Thermal correlation of the spin-½ Heisenberg ferromagnet on the square lattice at T = 8

The infinite square lattice has a site at each integer (x,y). Bonds join sites that differ by (1,0) or (0,1). Each site has Pauli matrices σ = (X, Y, Z), and H is the sum of −σᵢ·σⱼ over bonds. Bound ⟨Z₁Z₂⟩, where spin 1 is on the site at (0,0) and spin 2 is on the site at (1,0), in any equilibrium state at temperature T = 8 that has all of H's symmetries.

Bounds are rounded outwards (lower ones down, upper ones up), unless marked "about". Gaps come from the printed numbers.

In equilibrium no local operator a can lower the free energy, which gives the energy–entropy balance ⟨a†[H,a]⟩/T ≥ ⟨a†a⟩ ln(⟨a†a⟩/⟨aa†⟩). The right side is convex, and so at least its tangent (1 + t)⟨a†a⟩ − c⟨aa†⟩ whenever c ≥ eᵗ.

Number the nearby sites 3 = (−1,0), 4 = (0,1), 5 = (0,−1), 6 = (2,0), 7 = (1,1), 8 = (1,−1). Then [H, Z₁] = 2iY₁X₂ + 2iY₁X₃ − 2iX₁Y₂ − 2iX₁Y₃ + 2iY₁X₄ + 2iY₁X₅ − 2iX₁Y₄ − 2iX₁Y₅, and so on. Symmetry, with complex conjugation, reduces the averages needed below to m₁ = ⟨Z₁Z₂⟩, m₂ = ⟨Z₂Z₃⟩ and m₃ = ⟨Z₂Z₄⟩. Each inequality is scaled to whole numbers.

For a lower bound:
a = X₁X₂ − Y₁Y₂ has ⟨a†a⟩ = 2 + 2m₁, ⟨aa†⟩ = 2 + 2m₁ and ⟨a†[H,a]⟩ = 48m₁ + 8m₂ + 16m₃, and with t = 0, c = 1 gives 6m₁ + m₂ + 2m₃ ≥ 0.
a = X₂ − X₁ − iY₁Z₂ has ⟨a†a⟩ = 3 − 6m₁, ⟨aa†⟩ = 3 + 2m₁ and ⟨a†[H,a]⟩ = −8 + 76m₁ − 8m₂ − 16m₃, and with t = −1/8, c = 23/26 gives −101 + 1718m₁ − 104m₂ − 208m₃ ≥ 0.
Added with weights 94, 1, these make −101 + 2282m₁ − 10m₂ − 20m₃ ≥ 0. As no m exceeds 1 in size, m₁ ≥ 71/2282, about 0.031.

For an upper bound:
a = X₁X₂ + Y₁Y₂ + Z₁Z₂ has ⟨a†a⟩ = 3 − 6m₁, ⟨aa†⟩ = 3 − 6m₁ and ⟨a†[H,a]⟩ = 72m₁ − 24m₂ − 48m₃, and with t = 0, c = 1 gives 3m₁ − m₂ − 2m₃ ≥ 0.
a = X₂ − X₁ + iY₁Z₂ − iZ₁Y₂ has ⟨a†a⟩ = 4 + 4m₁, ⟨aa†⟩ = 4 − 12m₁ and ⟨a†[H,a]⟩ = 16 + 88m₁ + 8m₂ + 16m₃, and with t = 1, c = 11/4 gives 5 − 30m₁ + m₂ + 2m₃ ≥ 0.
Added with weights 1, 1, these make 5 − 27m₁ ≥ 0. So m₁ ≤ 5/27, about 0.185.

Imposing this for every a on k connected sites, at 12 equally spaced t up to ±1.1, with stationarity and positive density matrices on k + 1 sites, is a semidefinite program. Gaps are relative to a 14-site cluster's uncertified 0.11.
k | shapes of k sites | unknown averages | m₁ ≥ | m₁ ≤ | gap | time
1 | 1 | 1 | −0.003 | 0.334 | 306% | 0.08 s
2 | 1 | 3 | 0.043 | 0.184 | 128% | 0.1 s
3 | 2 | 23 | 0.060 | 0.165 | 95% | 0.8 s

At k = 3, the range is [−0.556, 0.334] without the balance inequalities, [0.060, 0.334] with only the negative t, [0.054, 0.165] with only the positive t, and [0.058, 0.170] with four t up to ±0.9. Leaving out stationarity changes neither end by as much as 0.001. At other temperatures, with the t spaced to suit, it is [0.026, 0.035] at T = 32, [0.043, 0.076] at T = 16, [0.072, 0.281] at T = 4 and [0.079, 0.334] at T = 2.